Is there a gap in a four-state chain with the moves 03 ↔ 11, 10 ↔ 33 and 12 ↔ 22?

Each site of an infinite chain has the states |0⟩, |1⟩, |2⟩, |3⟩, and H = Σhᵢ, where hᵢ acts on 2 consecutive sites as P₁ + P₂ + P₃ + P₄, with orthogonal projectors on
P₁: 2|03⟩ − |11⟩
P₂: |10⟩ − 2|33⟩
P₃: 2|12⟩ − 3|22⟩
P₄: the span of |02⟩, |20⟩, |23⟩
Bound Δ, the infimum of the positive spectrum over all finite defects and domain walls between zero-energy states.

All bounds are rounded outwards (lower ones down, upper ones up).

Up to period 3, the repeating patterns on which no term acts are 0, 13, 013 and 132.

On 3 sites, h₁+h₂ splits the strings on which it acts into connected classes. Those with the lowest nonzero levels are:
002 (and 9 more with this spectrum): 1
003 011 (and 5 more with this spectrum): [[4,−2], [−2,1]]/5, eigenvalues 0, 1
010 033 113: [[1,−2,0], [−2,8,−2], [0,−2,1]]/5, eigenvalues 0, 1/5, 9/5
012 022: [[4,−6], [−6,22]]/13, characteristic polynomial 13x² − 26x + 4, eigenvalues (13 − 3√13)/13, (13 + 3√13)/13
030 110 133: [[4,−2,0], [−2,2,−2], [0,−2,4]]/5, eigenvalues 0, 4/5, 6/5
031 103 111 310 333: [[4,0,−2,0,0], [0,5,−2,0,−2], [−2,−2,2,0,0], [0,0,0,1,−2], [0,−2,0,−2,8]]/5, characteristic polynomial x(625x⁴ − 2500x³ + 3225x² − 1450x + 116), eigenvalues 0, 0.101, 0.822, 1.18, 1.90
032 112 122 212 222: [[52,−26,0,0,0], [−26,33,−30,0,0], [0,−30,65,0,−30], [0,0,0,20,−30], [0,0,−30,−30,90]]/65, characteristic polynomial x(10985x⁴ − 43940x³ + 57629x² − 27378x + 3028), eigenvalues 0, 0.156, 0.797, 1.20, 1.84
102 332: [[6,−2], [−2,4]]/5, characteristic polynomial 5x² − 10x + 4, eigenvalues (5 − √5)/5, (5 + √5)/5
203 211 (and 1 more with this spectrum): [[9,−2], [−2,1]]/5, characteristic polynomial 5x² − 10x + 1, eigenvalues (5 − 2√5)/5, (5 + 2√5)/5

Lower bounds. Let εₘ be the least nonzero level of m consecutive terms with open ends. Terms more than 1 apart commute, so their products are ≥ 0, and ‖h‖ ≤ 1. Squaring the block and adding its translates, as Knabe did, then gives Δ ≥ (mεₘ − 1)/(m − 1), which no length below makes positive. A semidefinite program also looks for a γ for which H² − γH splits into positive m-term pieces and positive distant products, so Δ ≥ γ.
m | largest matrix | εₘ ≥ | in the class of | unknowns in the program | γ | seconds
2 | 5 | 0.1009 | 031 | 6 | fails (≈ −0.77) | 0.03
3 | 14 | 0.0127 | 0312 | 63 | fails (≈ −0.14) | 0.1
4 | 37 | 0.0127 | 03121 | – | not run | 0.2
5 | 102 | 0.00775 | 031300 | – | not run | 0.6

Upper bounds. H maps a finite defect in such patterns only to other shapes and positions of it, and any positive level among these is at least Δ (z is the Bloch phase per step, tried at ±1). A search of hundreds of defects for low levels gave these examples:
- …000 1321 000… and …000 13233 000… form a closed class, which stays in place. On it 5H = [[1,−2], [−2,9]]. Here the lowest level is (5 − 2√5)/5 ≤ 0.1056.
- …000 10213 000…, …000 33213 000… and …000 113213 000… form a closed class, which stays in place. On it 5H = [[6,−2,0], [−2,8,−2], [0,−2,1]]. Here the lowest level is (5 − √21)/5 ≤ 0.08349.
- …000 31 000…, …000 111 000…, …000 333 000…, …000 103 000… and …000 1133 000… form a closed class, which travels in steps of 1. On it 5H = [[5,−2,−2,0,0], [−2,3,0,−2,−2], [−2,0,12,−2z⁻¹,−2], [0,−2,−2z,5,0], [0,−2,−2,0,5]]. Its rank is 4 at z = 1, with null vector (2, 4, 1, 2, 2), but 5 at z = −1. So a band rises continuously from zero, as about 0.015 times the squared change in wave number.

Hence Δ = 0, and no block of any length could give a positive bound.